A spin glass with unequal bonds on the diamond lattice, repeating every 16 sites

The infinite diamond lattice has sites (0,0,0), (1,1,1), repeated with periods (2,2,0), (2,0,2) and (0,2,2), with metric R² = x² + y² + z². Spins σ = ±1 have H = −Σ J σσ′, with bonds on the pairs at R² = 3. The couplings have periods (4,4,0), (4,0,4) and (0,4,4). A cell's sites are a (0,0,0), b (2,2,0), c (1,1,1), d (3,3,1), e (2,0,2), f (0,2,2), g (4,2,2), h (2,4,2), i (3,1,3), j (1,3,3), k (5,3,3), l (3,5,3), m (2,2,4), n (4,4,4), o (3,3,5), p (5,5,5). Two letters name a bond, which may cross into the next cell. Unless listed, J = 1.

Sample 1: J = −1 on bl, dh, ek, hl; J = −2 on bd; J = 2 on bc, bk, ce, eo; J = −3 on gk; J = 3 on aj, fj, gp.
Sample 2: J = −1 on aj, fl, mo; J = −2 on ai, bl, gi, no; J = 2 on ac, bc, dg, gk, hj, hp, jm, kn, mp; J = 3 on cf, fo, hl.
Sample 3: J = −1 on aj, gi, hj, ln, no, np; J = −2 on fo; J = 2 on ac, bk, dh; J = −3 on ek, im; J = 3 on bl, hp, jm, kn, mp.
Sample 4: J = −1 on bd, ce, mo; J = −2 on ln; J = 2 on ai, fo, no; J = 3 on fl, hj, kn.

Bound each sample's ground-state energy per cell, E₀, over all configurations of the infinite lattice.

Per cell, E = −S + 2W, where S is the sum of the strengths |J|, and W is that sum over the broken (positive) terms. A loop with a negative product of J is frustrated: it must break a bond. If such loops are weighted so that those through each term add to at most its strength, their total weight is at most W. Those tried here repeat no letter, and loops must close in the infinite lattice.

Sample 1 has S = 45. Its shortest candidates have 6 terms (acbkgi, adhpmi, bceigd, bceonl, bkgphl, ceknlf, dgimjh, dgknlh, eimpnk, flhpmo, gimonk, hjmonl), and the best weights give W ≥ 11/3. Breaking gi in every cell, ln, mp in 2/3 of the cells and bl, ek, hl, hp in 1/3 of the cells would pay for these, but gives acflnkgd only 2/3 of a break. Allowing up to 8 terms (32 candidates) gives 4.
The certificate puts weight 1 on acbkgi, bkgphl, ceknlf, bceonpgd. So E₀ ≥ −45 + 2·4 = −37.
Setting σ = +1 only on d, g, l, p, and reversing all spins with each step of (4,4,0), breaks gi, hp, ln, np, so W = 4 and E₀ = −37. The shortest loops proved 92% of W. A ground state can break terms with spare strength only at zero density, and here these are ad, aj, bd, dh, ei, eo, fj, fo, gk, gp, hj, im, jm, mo, mp.

Sample 2 has S = 51. Its shortest candidates have 6 terms (acflhd, adbkei, adblfj, adgpmj, adhpmi, aigphj, bceigd, bcfonk, bdgpnl, bkgphl, ceknlf, dgimjh, ekgpmo, fjhpno, fjmpnl, gimonk), and the best weights give W ≥ 11/2. Breaking bk, ce, gp in 3/4 of the cells, dh, fj in 1/2 of the cells and ad, fl, gi, im, mo, no, np in 1/4 of the cells would pay for these, but gives acfonkgi only 1/2 of a break. Allowing up to 8 terms (44 candidates) gives 6.
The certificate puts weight 1 on acflhd, bcfonk, bceigd, ekgpmo, fjhpno, gimjhlnk. So E₀ ≥ −51 + 2·6 = −39.
Setting σ = −1 only on h, i, j, l, m, n, p breaks dh, ei, fj, gp, kn, so W = 6 and E₀ = −39. The shortest loops proved 92% of W. Strength is spare on ac, ai, aj, bl, cf, dg, fo, hl, hp, jm, mp.

Sample 3 has S = 50. Its shortest candidates have 6 terms (acbkgi, acekgd, aceomj, adbkei, adblfj, adgpmj, adhpmi, aigphj, bceigd, bcfjhd, bdhpnk, ceimjf, dgimjh, dgknlh, eigpno, eimpnk, ekgpmo, flhpmo, gimonk, hjmonl), and the best weights give W ≥ 5.
The certificate puts weight 1 on acbkgi, adgpmj, bdhpnk, ceimjf, hjmonl. So E₀ ≥ −50 + 2·5 = −40.
Setting σ = +1 only on g, j, k, m, n, p, and reversing all spins with each step of (4,0,4), breaks ai, dg, fj, mo, np, so W = 5 and E₀ = −40. Strength is spare on ac, bl, dh, ek, eo, fl, fo, hp, im, kn, mp.

Sample 4 has S = 42. Its shortest candidates have 6 terms (acekgd, acfomi, adbkei, adblfj, bcfjhd, bdhpnk, ceimjf, dgknlh, ekgpmo, fjmpnl, flhpmo, gimonk), and the best weights give W ≥ 4.
The certificate puts weight 1 on acfomi, adbkei, dgknlh, fjmpnl. So E₀ ≥ −42 + 2·4 = −34.
Setting σ = −1 only on e, g, i, k, m, n, o, p, and reversing all spins with each step of (4,0,4), breaks bd, dg, jm, mo, so W = 4 and E₀ = −34. Strength is spare on aj, bc, bl, ce, eo, fl, fo, gi, gp, hj, hp, kn, no.

All this took 0.3 s, with the cell's loops already listed.